Ranking 5 shapes of H₅⁴⁺

Shape I: Sites 1–5 are fixed at (0,0,1), (0,2,1), (1,1,0), (2,0,1) and (2,2,1), in units of 1.6/√3.
Shape II: Sites 1–5 are fixed at (0,0,1), (1,1,0), (1,1,2), (2,2,3) and (3,3,4), in units of 1.6/√3.
Shape III: Sites 1–5 are fixed at (0,0,0), (0,0,2), (1,1,1), (2,2,2) and (3,3,3), in units of 1.6/√3.
Shape IV: Sites 1–5 are fixed at (0,0,0), (0,2,0), (1,0,1), (1,1,0) and (2,1,1), in units of 1.6/√2.
Shape V: Sites 1–5 are fixed at (0,1,1), (1,1,0), (2,0,2), (2,1,1) and (3,2,1), in units of 1.6/√2.
Each site holds a proton. An electron in ℝ³ has H = −½Δ − Σ Zᵢ/rᵢ in atomic units, Zᵢ being the 5 charges and rᵢ its distances to them. How do I, II, III, IV and V rank by the ground energy E, and by E + U with the nuclear repulsion U?

Bounds are rounded outwards (lower ones down, upper ones up). Differences and the percentage come from the printed bounds.

First, each one's point group, its repulsion, and the upper bound from an atomic orbital exp(−Zᵢrᵢ) on the best site:
I (C₄v): U = 4/1.6 + 4/√(10.24/3) + 2/√(20.48/3) is in [5.4305, 5.4306]. Site 3 feels the potential 4/1.6 ≈ 2.50, and gives E ≤ −2.73.
II (Cs): U = 4/1.6 + 1/√(10.24/3) + 1/√(28.16/3) + 2/3.2 + 1/√20.48 + 1/4.8 is in [4.4219, 4.4220]. Site 3 feels the potential 2/1.6 + 1/1.85 + 1/3.2 ≈ 2.10, and gives E ≤ −2.43.
III (Cs): U = 4/1.6 + 1/√(10.24/3) + 1/√(20.48/3) + 2/3.2 + 1/√(48.64/3) + 1/4.8 is in [4.5056, 4.5057]. Site 3 feels the potential 3/1.6 + 1/3.2 ≈ 2.19, and gives E ≤ −2.48.
IV (C₁): U = 6/1.6 + 1/√5.12 + 3/√7.68 is in [5.2744, 5.2745]. Site 4 feels the potential 4/1.6 ≈ 2.50, and gives E ≤ −2.73.
V (C₁): U = 4/1.6 + 1/√5.12 + 4/√7.68 + 1/√12.8 is in [4.6648, 4.6649]. Site 4 feels the potential 3/1.6 + 1/2.26 ≈ 2.32, and gives E ≤ −2.60.

By Lieb's monotonicity theorem, E can't fall if none of the 10 distances shrinks.
E(IV) ≤ E(V): sending IV's sites 1–5 to V's 1, 3, 2, 4, 5 stretches R₁₂ from 2.26 to 2.77, R₁₄ from 1.6 to 2.26, R₁₅ from 2.77 to 3.58 and R₃₅ from 1.6 to 2.77.

Write E = −k²/2. Relative to −½Δ + k²/2, each k/rᵢ has the eigenvalue 1/n on the nth shell of Sturmians (hydrogen orbitals with exponent k) about its site. Raising these to 1/(N+1) past shell N can only strengthen the attraction, and dropping them only weaken it, so finite matrices enclose E (Birman–Schwinger). The table has these enclosures, and how many of the 10 pairs they order.
N | I | II | III | IV | V | by E | by E+U | time
2 | [−3.37, −2.34] | [−3.17, −1.83] | [−3.19, −1.89] | [−3.36, −2.25] | [−3.18, −1.95] | 0 | 0 | 50 ms
4 | [−3.164, −3.103] | [−2.72, −2.43] | [−2.77, −2.51] | [−3.102, −3.015] | [−2.84, −2.71] | 7 | 7 | 80 ms
6 | [−3.150, −3.130] | [−2.658, −2.593] | [−2.721, −2.665] | [−3.086, −3.064] | [−2.813, −2.786] | 10 | 9 | 0.2 s
9 | [−3.1441, −3.1372] | [−2.646, −2.631] | [−2.710, −2.697] | [−3.0803, −3.0728] | [−2.8063, −2.7975] | 10 | 10 | 2.9 s

With the best bounds above, the differences in E are IV − I in [0.056, 0.072], V − IV in [0.266, 0.283], III − V in [0.087, 0.110] and II − III in [0.051, 0.079]. So I < IV < V < III < II. The widest enclosure is 3.1% of the least difference between I and II, 0.4912. The differences in E + U are III − II in [0.004, 0.033], V − III in [0.049, 0.072], IV − V in [0.326, 0.344] and I − IV in [0.084, 0.100]. So II < III < V < IV < I.